The order of the low levels of LiH₃⁴⁺ (regular tetrahedron, R = 1.5 bohr)

Two electrons move in the continuum around fixed nuclei: Li, H(1), H(2) and H(3) form a regular tetrahedron of edge R, where R = 1.5. In atomic units Ĥ = h₁ + h₂ + 1/r₁₂, with h = −∇²/2 − 3/r_Li − 1/r_H(1) − 1/r_H(2) − 1/r_H(3). Energies omit the nuclear repulsion, 3·1/1.5 + 3·3/1.5 = 8. The point group is C3v, with Li at (0, 0, 0.61), H(1) at (0.87, 0, −0.61), H(2) at (−0.43, 0.75, −0.61) and H(3) at (−0.43, −0.75, −0.61). Levels are numbered 1¹A₁, 2¹A₁, … in each sector. How much of their order can be proved?

Bounds are rounded outwards (lower ones down, upper ones up). Gaps come from the printed numbers.

The states of h below −1.46 are counted by the eigenvalues above 1 of its Birman–Schwinger kernel. Expanding that in 1540 Sturmians, with a bound on the rest, shows that eigenvalue number 14 is at most 0.94, so there are only 13: 5×a₁ + 4×e. Gaussian orbitals |i⟩ approximate those, and 2×a₁ + 2×e more allow for correlation. Bounds on their residuals prove h ≥ Σ eᵢ|i⟩⟨i| − 1.46(1 − P), where P projects on all 19. These are the main ones used below, with their radius about the centre of charge, their mean inverse distance from each kind of centre (which shows where they sit) and their e:

orbital | √⟨r²⟩ | ⟨1/r_Li⟩ | ⟨1/r_H(1)⟩ | e
1a₁ | 0.802 | 2.95 | 0.69 | −6.538
2a₁ | 1.18 | 0.96 | 1.02 | −3.865
1e | 1.39 | 0.82 | 0.82 | −3.128
3a₁ | 1.95 | 0.86 | 0.48 | −2.434
4a₁ | 2.0 | 0.67 | 0.64 | −2.040

Without repulsion a configuration has its bare energy, the sum of its e. A state with an electron outside P is only known to lie above −6.538 − 1.46 = −7.998, a ceiling on every bound from these orbitals. Bazley's projection restores part of the repulsion: by Cauchy–Schwarz, 1/r₁₂ is at least the operator that is (Q r₁₂ Q)⁻¹ on a set Q of configurations and 0 elsewhere, so that replacement lowers every level. Here Q holds all 361 products, and the true Ĥ in the same space gives upper bounds (20 s). Each gap is relative to the level's distance below the one-electron ion at −6.537.

level | leading configuration (uncertified) | its bare energy | lower | upper | gap
1¹A₁ | (1a₁)² 95% | −6.538 − 6.538 = −13.076 | −11.542 | −11.387 | 3.2%
1³A₁ | 1a₁ 2a₁ 99% | −6.538 − 3.865 = −10.403 | −9.706 | −9.684 | 0.70%
2¹A₁ | 1a₁ 2a₁ 93% | −6.538 − 3.865 = −10.403 | −9.557 | −9.472 | 2.9%
1³E | 1a₁ 1e 98% | −6.538 − 3.128 = −9.666 | −8.972 | −8.953 | 0.79%
1¹E | 1a₁ 1e 95% | −6.538 − 3.128 = −9.666 | −8.913 | −8.876 | 1.6%
2³A₁ | 1a₁ 3a₁ 98% | −6.538 − 2.434 = −8.972 | −8.344 | −8.309 | 2.0%
3¹A₁ | 1a₁ 3a₁ 93% | −6.538 − 2.434 = −8.972 | −8.280 | −8.202 | 4.7%
3³A₁ | 1a₁ 4a₁ 94% | −6.538 − 2.040 = −8.578 | −8.059 | −8.019 | 2.7%

The same calculation puts every other level at −8.013 or above, so exactly 3·1 + 1·2 + 3·3 + 1·6 = 20 states lie lower, counting each level's spin and spatial degeneracy. The proved order is 1¹A₁ < 1³A₁ < 2¹A₁ < 1³E < 1¹E < 2³A₁ < 3¹A₁ < 3³A₁.

Separate Temple–Lehmann bounds with correlated Gaussians narrow 1¹A₁ to [−11.4000263, −11.3999772], 1³A₁ to [−9.687779, −9.687668], 2¹A₁ to [−9.4863, −9.4851] and 1³E to [−8.956763, −8.955977].

Where one configuration makes up at least half of both a triplet and a singlet of the same symmetry, the best of these enclosures test Hund's rule. The means are those of the pure configuration in each spin:

configuration | levels | ⟨r₁₂⟩ | ⟨1/r₁₂⟩ | singlet − triplet | lower level
1a₁ 2a₁ | 1³A₁, 2¹A₁ | 1.55, 1.42 | 0.739, 0.963 | [0.201368, 0.202679] | triplet
1a₁ 1e | 1³E, 1¹E | 1.56, 1.46 | 0.745, 0.867 | [0.042977, 0.080763] | triplet
1a₁ 3a₁ | 2³A₁, 3¹A₁ | 1.73, 1.67 | 0.688, 0.835 | [0.029, 0.142] | triplet